A conformal image of the disc, of degree 4

The region is the image of |z| < 1 under f = z + z²/2 + z³/9 + z⁴/12. Bound the lowest eigenvalue λ of the continuum −∇² with a hard wall.

Bounds are rounded outwards (lower ones down, upper ones up). Gaps and percentages come from the printed bounds.

Here f′ = 1 + z + z²/3 + z³/3. As (1 − z)f′ = 1 − 2z²/3 − z⁴/3 has a positive real part, f is close-to-convex and so one-to-one (Kaplan). Pulled back to the disc, with z = r exp(iθ), the problem is −∇²ψ = λ|f′|²ψ. The area is π(1 + 1/2 + 1/27 + 1/36) ≤ 1.56482π, so with j = 2.4048255…, Faber–Krahn gives λ ≥ j²/1.56482 ≥ 3.695. The trial state 1 − r² gives λ ≤ 1/(1/6 + 1/24 + 1/540 + 1/1080) ≤ 4.737. The torsion function solves −∇²w₁ = |f′|² term by term:

source | term of w₁ | ∫source×w₁/π
1 | (1 − r²)/4 | 23/135
r² | (1 − r⁴)/16 | 127/2160
r⁴/9 | (1 − r⁶)/324 | 0.00333
r⁶/9 | (1 − r⁸)/576 | 0.00203
2r × cos θ | (r − r³)/4 × cos θ | 1/20
2r³/3 × cos θ | (r − r⁵)/36 × cos θ | 41/4860
2r⁵/9 × cos θ | (r − r⁷)/216 × cos θ | 0.00170
2r²/3 × cos 2θ | (r² − r⁴)/18 × cos 2θ | 1/405
2r⁴/3 × cos 2θ | (r² − r⁶)/48 × cos 2θ | 13/8640
2r³/3 × cos 3θ | (r³ − r⁵)/24 × cos 3θ | 1/1440

The last column adds up to m₁ ≤ 0.29934. The disc with the same torsional rigidity πm₁ has a lower level (Kohler-Jobin), so λ ≥ j²/√(8m₁) ≥ 3.7371. Iterate −∇²wₙ₊₁ = |f′|²wₙ exactly, with mₙ = ∫|f′|²wₙ/π and m₀ = area/π. Then wₙ has the energy m₂ₙ₋₁/m₂ₙ, an upper bound, and the variance m₂ₙ₋₂/m₂ₙ − (m₂ₙ₋₁/m₂ₙ)². From below, Payne–Rayner's (∫ψ)² ≥ (4π/λ)∫ψ² gives λ²ⁿ⁺¹ ≥ 4/m₂ₙ, and Temple can use λ₂ ≥ 7.39, twice Faber–Krahn's bound (Krahn–Szegő).

n | m₂ₙ₋₁ | m₂ₙ | variance | Payne–Rayner | Temple | upper | Temple's gap/upper | time so far
1 | 0.2993354 | 0.07674819 | 5.18 | 3.7353 | 2.416 | 3.901 | 38% | 2 ms
2 | 0.02030950 | 0.005402060 | 0.073 | 3.7488 | 3.739 | 3.760 | 0.56% | 9 ms
3 | 0.001438217 | 0.0003829713 | 0.0025 | 3.7508 | 3.75473 | 3.75542 | 0.018% | 30 ms

The best mixtures of the first two, three and four iterates put λ in [3.7464, 3.7560], [3.755232, 3.755260] and [3.755257, 3.755258]. Against the last upper bound, Faber–Krahn is 1.6% too low, and Kohler-Jobin 0.48%.